Temple and Schur bounds for V₄ as a cubane

All 4 sites are V⁴⁺ (s = 1/2). H = Σ J Sᵢ·Sⱼ over 6 bonds (model values, cm⁻¹):
J = 50 on 1–2
J = 44 on 2–3
J = 40 on 1–3, 1–4, 2–4, 3–4
Bound E(S), the lowest energy of total spin S, and find the ground state's spin.

Bounds are rounded outwards (lower ones down, upper ones up), and the squared elements w and the terms of Schur's sum are rounded up. Errors and differences come from the printed numbers.

With S(…) summing spins, H is H₀ = 50 S₁·S₂ + 40 S(1,2)·S₄ + 40 S(1,2,4)·S₃ plus V = 4 S₂·S₃. If S(1,2) and S(1,2,4) have spins a and b, H₀ has Kambe's levels ε = 5 a(a+1) + 20 S(S+1) − 67.5. Also 4 S₂·S₃ ≥ −4×(1/2)×(1/2 + 1) = −3.

By Weyl, a sector's nth level is at least its nth ε − 3; ρ is this bound for n = 2. Its first Kambe state has ⟨H⟩ = η ≥ E, where each bond of V adds J × projection factors × the dot product of the groups it joins. V's squared elements w to other states follow from 6j symbols, and only nonzero ones are listed. Temple gives E ≥ η − Σw/(ρ − η) if η < ρ. The Schur complement gives E ≥ L if L < ρ and Σ w/(ε − 3 − L) ≤ η − L.

S = 1, 3 multiplets: (a, b) = (0, 1/2) at ε = −27.5, (1, 1/2) at −17.5, (1, 3/2) at −17.5.
  η = −27.5 + 0 = −27.5, and ρ = −20.5.
  To (1, 1/2) at −17.5: w = 4²×1/48 < 0.3334
  To (1, 3/2) at −17.5: w = 4²×1/6 < 2.667
  Temple: E ≥ −27.5 − 3.0004/7 ≥ −27.929.
  Schur: L = −27.906 works, as 0.3334/7.406 + 2.667/7.406 ≤ 0.0451 + 0.3602 = 0.4053 ≤ 0.406.

S = 0, 2 multiplets: (a, b) = (0, 1/2) at ε = −67.5, (1, 1/2) at −57.5.
  η = −67.5 + 0 = −67.5, and ρ = −60.5.
  To (1, 1/2) at −57.5: w = 4²×3/16 = 3
  Temple: E ≥ −67.5 − 3/7 ≥ −67.929.
  Schur: L = −67.906 works, as 3/7.406 ≤ 0.4051 ≤ 0.406.

Diagonalization certifies −27.8589 ≤ E(1) ≤ −27.8588. Errors from that upper end, relative to η − E ≈ −27.5 + 27.8588 = 0.3588, with Schur and Ritz keeping the lowest Kambe states exactly:
  Weyl: ≥ −30.5 (736%)
  Temple: ≥ −27.929 (20%)
  1 state: ≥ −27.906 (13%), ≤ −27.5 (100%)
Second-order perturbation theory, −27.5 − 0.3334/10 − 2.667/10 ≈ −27.800, is too high by 16% of η − E.

For other spins Weyl gives E(2) ≥ 59.5 from (1, 3/2). So S = 0 is lowest, by between −27.8589 + 67.5 = 39.6411 and −27.8588 + 67.906 = 40.0472 cm⁻¹.